A sum of squares for the Majorana–Hubbard model on an open chain of six sites

The γᵢ are Hermitian, with γᵢγⱼ + γⱼγᵢ = 2δᵢⱼ, and act on 8 states, of both fermion parities. A string is a Hermitian product such as iγ₁γ₂, and squares to 1. Enclose the lowest eigenvalue E₀ of
  (a) H = iγ₁γ₂ + iγ₂γ₃ + iγ₃γ₄ + iγ₄γ₅ + iγ₅γ₆ + γ₁γ₂γ₃γ₄ + γ₂γ₃γ₄γ₅ + γ₃γ₄γ₅γ₆
  (b) H = −iγ₁γ₂ − iγ₂γ₃ − iγ₃γ₄ − iγ₄γ₅ − iγ₅γ₆ − γ₁γ₂γ₃γ₄ − γ₂γ₃γ₄γ₅ − γ₃γ₄γ₅γ₆

Bounds are rounded outwards (lower ones down, upper ones up). Unless stated otherwise, percentages come from the rounded numbers as printed.

(a) Giving each term its own lowest eigenvalue, E₀ ≥ −8. The aim is to write the energy as a constant plus squares A†A, whose means cannot be negative. Take
  A₁ = 1 + iγ₃γ₄ + γ₂γ₃γ₄γ₅ − iγ₂γ₅
    A₁² = 4 + 4iγ₃γ₄ + 4γ₂γ₃γ₄γ₅ − 4iγ₂γ₅
  A₂ = 2 − 2iγ₃γ₄ + iγ₄γ₅ + 2iγ₅γ₆ + 2γ₁γ₂γ₃γ₄ − γ₂γ₄ + iγ₂γ₅
    A₂†A₂ = 19 − 8iγ₃γ₄ + 2iγ₄γ₅ + 8iγ₅γ₆ + 8γ₁γ₂γ₃γ₄ + 6iγ₂γ₅ + 8γ₃γ₄γ₅γ₆ + 8iγ₁γ₂ + 4iγ₂γ₃ + 4γ₂γ₃γ₄γ₅ + 8iγ₁γ₂γ₃γ₄γ₅γ₆
  A₃ = 3γ₃ + 6γ₅ + 2iγ₂γ₃γ₅ + 6iγ₃γ₄γ₅
    A₃² = 85 − 12iγ₂γ₅ + 36iγ₄γ₅ + 24iγ₂γ₃ + 72iγ₃γ₄
Let W = 6A₁² + 6A₂†A₂ + A₃², and compare it with the energy term by term:
operator | coefficient in W | in 48H
iγ₁γ₂ | 6·8 = 48 | 48
iγ₂γ₃ | 6·4 + 24 = 48 | 48
iγ₃γ₄ | 6·4 + 6·(−8) + 72 = 48 | 48
iγ₄γ₅ | 6·2 + 36 = 48 | 48
iγ₅γ₆ | 6·8 = 48 | 48
γ₁γ₂γ₃γ₄ | 6·8 = 48 | 48
γ₂γ₃γ₄γ₅ | 6·4 + 6·4 = 48 | 48
γ₃γ₄γ₅γ₆ | 6·8 = 48 | 48
iγ₂γ₅ | 6·(−4) + 6·6 − 12 = 0 | 0
iγ₁γ₂γ₃γ₄γ₅γ₆ | 6·8 = 48 | 0
1 | 6·4 + 6·19 + 85 = 223 | 0
So 48H = W − 223 − 48iγ₁γ₂γ₃γ₄γ₅γ₆. As ⟨W⟩ ≥ 0 and no string's mean exceeds 1 in size, E₀ ≥ (−223 − 48)/48 = −271/48 ≥ −5.6459.

For an upper bound, start from the state with iγ₁γ₂ = iγ₃γ₄ = iγ₅γ₆ = −1. With c = cos θ and s = sin θ, U = exp(iθG/2) has U†PU = cP + i·sPG if P anticommutes with G. Apply U in turn for
  G = iγ₄γ₆, c₁ = 24/25, s₁ = 7/25
  G = iγ₁γ₃, c₂ = 12/13, s₂ = −5/13
  G = γ₂γ₃γ₄γ₆, c₃ = 24/25, s₃ = 7/25
Only products of the fixed strings have nonzero means in the starting state, so ⟨iγ₁γ₂⟩ = ⟨γ₃γ₄γ₅γ₆⟩ = −c₂c₃ = −288/325, ⟨iγ₂γ₃⟩ = s₂ = −5/13, ⟨iγ₃γ₄⟩ = −c₁c₂ = −288/325, ⟨iγ₄γ₅⟩ = −s₁c₃ + c₁s₂s₃ = −3024/8125, ⟨iγ₅γ₆⟩ = ⟨γ₁γ₂γ₃γ₄⟩ = −c₁c₃ − s₁s₂s₃ = −7243/8125, ⟨γ₂γ₃γ₄γ₅⟩ = s₁s₂c₃ − c₁s₃ = −3024/8125. This gives ⟨H⟩ = −288/325 − 5/13 − 288/325 − 3024/8125 − 7243/8125 − 7243/8125 − 3024/8125 − 288/325 ≤ −5.5703.

Hence −5.6459 ≤ E₀ ≤ −5.5703, a gap of 1.4% of the trial energy's depth below the spectrum's mean (at 0). Numerically (uncertified) E₀ ≈ −5.5826, so the lower bound has 84% of the slack. Of the unrounded lower bound's slack in the ground state, in shares rounded to add up, the squares in turn hold 0%, 77%, 23%, and the leftover terms 0%.

(b) Term by term, E₀ ≥ −8. Take
  A₁ = 5 − 2iγ₂γ₃ − 5iγ₃γ₄ − 8γ₃γ₄γ₅γ₆ − 3γ₃γ₅ − 2iγ₂γ₅
    A₁†A₁ = 131 − 32iγ₂γ₃ − 50iγ₃γ₄ − 80γ₃γ₄γ₅γ₆ − 8iγ₂γ₅ − 80iγ₅γ₆ − 30iγ₄γ₅ − 20γ₂γ₃γ₄γ₅
  A₂ = iγ₁γ₂ − 6γ₁γ₂γ₃γ₄ + 8γ₂γ₃γ₄γ₅ − 15γ₁γ₅ + 6γ₃γ₅ − 5iγ₁γ₄ + 7iγ₂γ₅
    A₂†A₂ = 436 − 100iγ₃γ₄ + 30iγ₂γ₅ − 180γ₂γ₃γ₄γ₅ + 2γ₁γ₂γ₄γ₅ − 144iγ₂γ₃ − 240γ₁γ₂γ₃γ₄ − 150iγ₄γ₅ − 210iγ₁γ₂
Let W = 3A₁†A₁ + A₂†A₂:
operator | in W | in 240H
iγ₁γ₂ | −210 | −240
iγ₂γ₃ | 3·(−32) − 144 = −240 | −240
iγ₃γ₄ | 3·(−50) − 100 = −250 | −240
iγ₄γ₅ | 3·(−30) − 150 = −240 | −240
iγ₅γ₆ | 3·(−80) = −240 | −240
γ₁γ₂γ₃γ₄ | −240 | −240
γ₂γ₃γ₄γ₅ | 3·(−20) − 180 = −240 | −240
γ₃γ₄γ₅γ₆ | 3·(−80) = −240 | −240
iγ₂γ₅ | 3·(−8) + 30 = 6 | 0
γ₁γ₂γ₄γ₅ | 2 | 0
1 | 3·131 + 436 = 829 | 0
So 240H = W − 829 − 30iγ₁γ₂ + 10iγ₃γ₄ − 6iγ₂γ₅ − 2γ₁γ₂γ₄γ₅. Thus E₀ ≥ (−829 − 30 − 10 − 6 − 2)/240 = −877/240 ≥ −3.6542.

For an upper bound, start from the state with iγ₁γ₂ = iγ₅γ₆ = 1, iγ₃γ₄ = −1. Apply U in turn for
  G = iγ₄γ₆, c₁ = 21/29, s₁ = 20/29
  G = iγ₁γ₅, c₂ = 40/41, s₂ = −9/41
  G = iγ₁γ₃, c₃ = 24/25, s₃ = −7/25
Then ⟨iγ₁γ₂⟩ = ⟨γ₃γ₄γ₅γ₆⟩ = c₂c₃ = 192/205, ⟨iγ₂γ₃⟩ = −c₂s₃ = 56/205, ⟨iγ₃γ₄⟩ = −c₁c₃ + s₁s₂s₃ = −19404/29725, ⟨iγ₄γ₅⟩ = s₁c₂ = 800/1189, ⟨iγ₅γ₆⟩ = ⟨γ₁γ₂γ₃γ₄⟩ = c₁c₂ = 840/1189, ⟨γ₂γ₃γ₄γ₅⟩ = −c₁s₂c₃ + s₁s₃ = −1204/29725. This gives ⟨H⟩ = −192/205 − 56/205 + 19404/29725 − 800/1189 − 840/1189 − 840/1189 + 1204/29725 − 192/205 ≤ −3.5388.

Hence −3.6542 ≤ E₀ ≤ −3.5388, a gap of 3.3% of the trial energy's depth below the spectrum's mean (at 0). Numerically E₀ ≈ −3.5826, so the lower bound has 62% of the slack. The squares hold 15%, 4%, and the leftover terms 81%.